Sobolev-type inequalities for a Coulomb-plus-quadratic potential in two dimensions

(a) A particle in two dimensions has H = −∇² + V with V = 4r² − 2/r (ħ²/2m = 1). E₀ is its lowest energy with angular momentum ℓ = 3. Bound E₀ from below by integrals over the classically allowed region.
(b) As in (a), with V = 9r² − 2/r.

Bounds are rounded outwards (lower ones down, upper ones up), and integrals are rounded up. Gaps and percentages come from the rounded numbers as printed.

(a) Writing ψ = r³e^(3iθ)f(r) makes f a radial function in 8 dimensions, with ∇²f = f″ + 7f′/r and weight r⁷.

On the line, a well −v binds with energy at most κ², where κ^(2p − 1) = Cₚ∫vᵖ, C₁ = 1/2, C₂ = 3/16 and C₃ = 5/36 (Keller's sharp form of Sobolev's inequality). In the variable ln r, H ≥ μ says that the well r²(μ − V) binds with κ ≤ 3. V increases, so for μ = V(R) it is enough that Cₚ∫r^(2p − 1)(μ − V)ᵖ dr over (0, R) is at most 3^(2p − 1).

With r = Rs, μ − V = a(1 − s²) + b(1/s − 1), where a = 4R² and b = 2/R. Let Iₚ = ∫r^(2p − 1)(μ − V)ᵖ over (0, R).

I₁ = R²(a/4 + b/2) = R⁴ + R. At R = 1.4, with each term rounded up, that is at most 3.842 + 1.4 = 5.242, within the allowed 6, so E₀ ≥ 4·1.4² − 2/1.4 = 1122/175 > 6.4114.

I₂ = R⁴(a²/24 + ab/10 + b²/12) = 2R⁸/3 + 4R⁵/5 + R²/3. At R = 1.91, with each term rounded up, that is at most 118.1 + 20.4 + 1.3 = 139.8, within the allowed 144, so E₀ ≥ 4·1.91² − 2/1.91 > 13.5452.

I₃ = R⁶(a³/120 + 11a²b/420 + 9ab²/280 + b³/60) = 8R¹²/15 + 88R⁹/105 + 18R⁶/35 + 2R³/15. At R = 1.925, with each term rounded up, that is at most 1381 + 305 + 27 + 1 = 1714, within the allowed 8748/5, so E₀ ≥ 4·1.925² − 2/1.925 > 13.7835.

Upper bound. The mean energy of any trial state is at least E₀. The state f = e^(−a²r²/2) has ⟨rⁿ⁺²⟩/⟨rⁿ⟩ = (n + 8)/(2a²) and ⟨r⟩ = 35√π/(32a), and kinetic energy 4a². So ⟨H⟩ = 4a² + 16/a² − 5√π·a/8, which has a minimum near a = 1.45, and a = 23/16 gives E₀ ≤ 529/64 + 4096/529 − 115√π/128 < 14.4161.

So 13.7835 ≤ E₀ ≤ 14.4161, a gap of 7.5% of the kinetic energy (8.41). Numerically (uncertified) E₀ ≈ 14.41064. On the same scale the lower bounds 6.4114, 13.5452 and 13.7835 miss it by 95%, 10% and 7.5%, and the upper by 0.065%.

(b) With r = Rs, μ − V = a(1 − s²) + b(1/s − 1), where a = 9R² and b = 2/R.

I₁ = R²(a/4 + b/2) = 9R⁴/4 + R. At R = 1.2, with each term rounded up, that is at most 4.666 + 1.2 = 5.866, within the allowed 6, so E₀ ≥ 9·1.2² − 2/1.2 = 847/75 > 11.293.

I₂ = R⁴(a²/24 + ab/10 + b²/12) = 27R⁸/8 + 9R⁵/5 + R²/3. At R = 1.57, with each term rounded up, that is at most 124.6 + 17.2 + 0.9 = 142.7, within the allowed 144, so E₀ ≥ 9·1.57² − 2/1.57 > 20.910.

I₃ = R⁶(a³/120 + 11a²b/420 + 9ab²/280 + b³/60) = 243R¹²/40 + 297R⁹/70 + 81R⁶/70 + 2R³/15. At R = 1.575, with each term rounded up, that is at most 1416 + 254 + 18 + 1 = 1689, within the allowed 8748/5, so E₀ ≥ 9·1.575² − 2/1.575 > 21.055.

Upper bound. The state f = e^(−a²r²/2) has ⟨rⁿ⁺²⟩/⟨rⁿ⟩ = (n + 8)/(2a²) and ⟨r⟩ = 35√π/(32a), and kinetic energy 4a². So ⟨H⟩ = 4a² + 36/a² − 5√π·a/8, which has a minimum near a = 1.77, and a = 7/4 gives E₀ ≤ 49/4 + 576/49 − 35√π/32 < 22.067.

So 21.055 ≤ E₀ ≤ 22.067, a gap of 8.1% of the kinetic energy (12.5). Numerically (uncertified) E₀ ≈ 22.0587. On the same scale the lower bounds 11.293, 20.910 and 21.055 miss it by 86%, 9.2% and 8.0%, and the upper by 0.066%.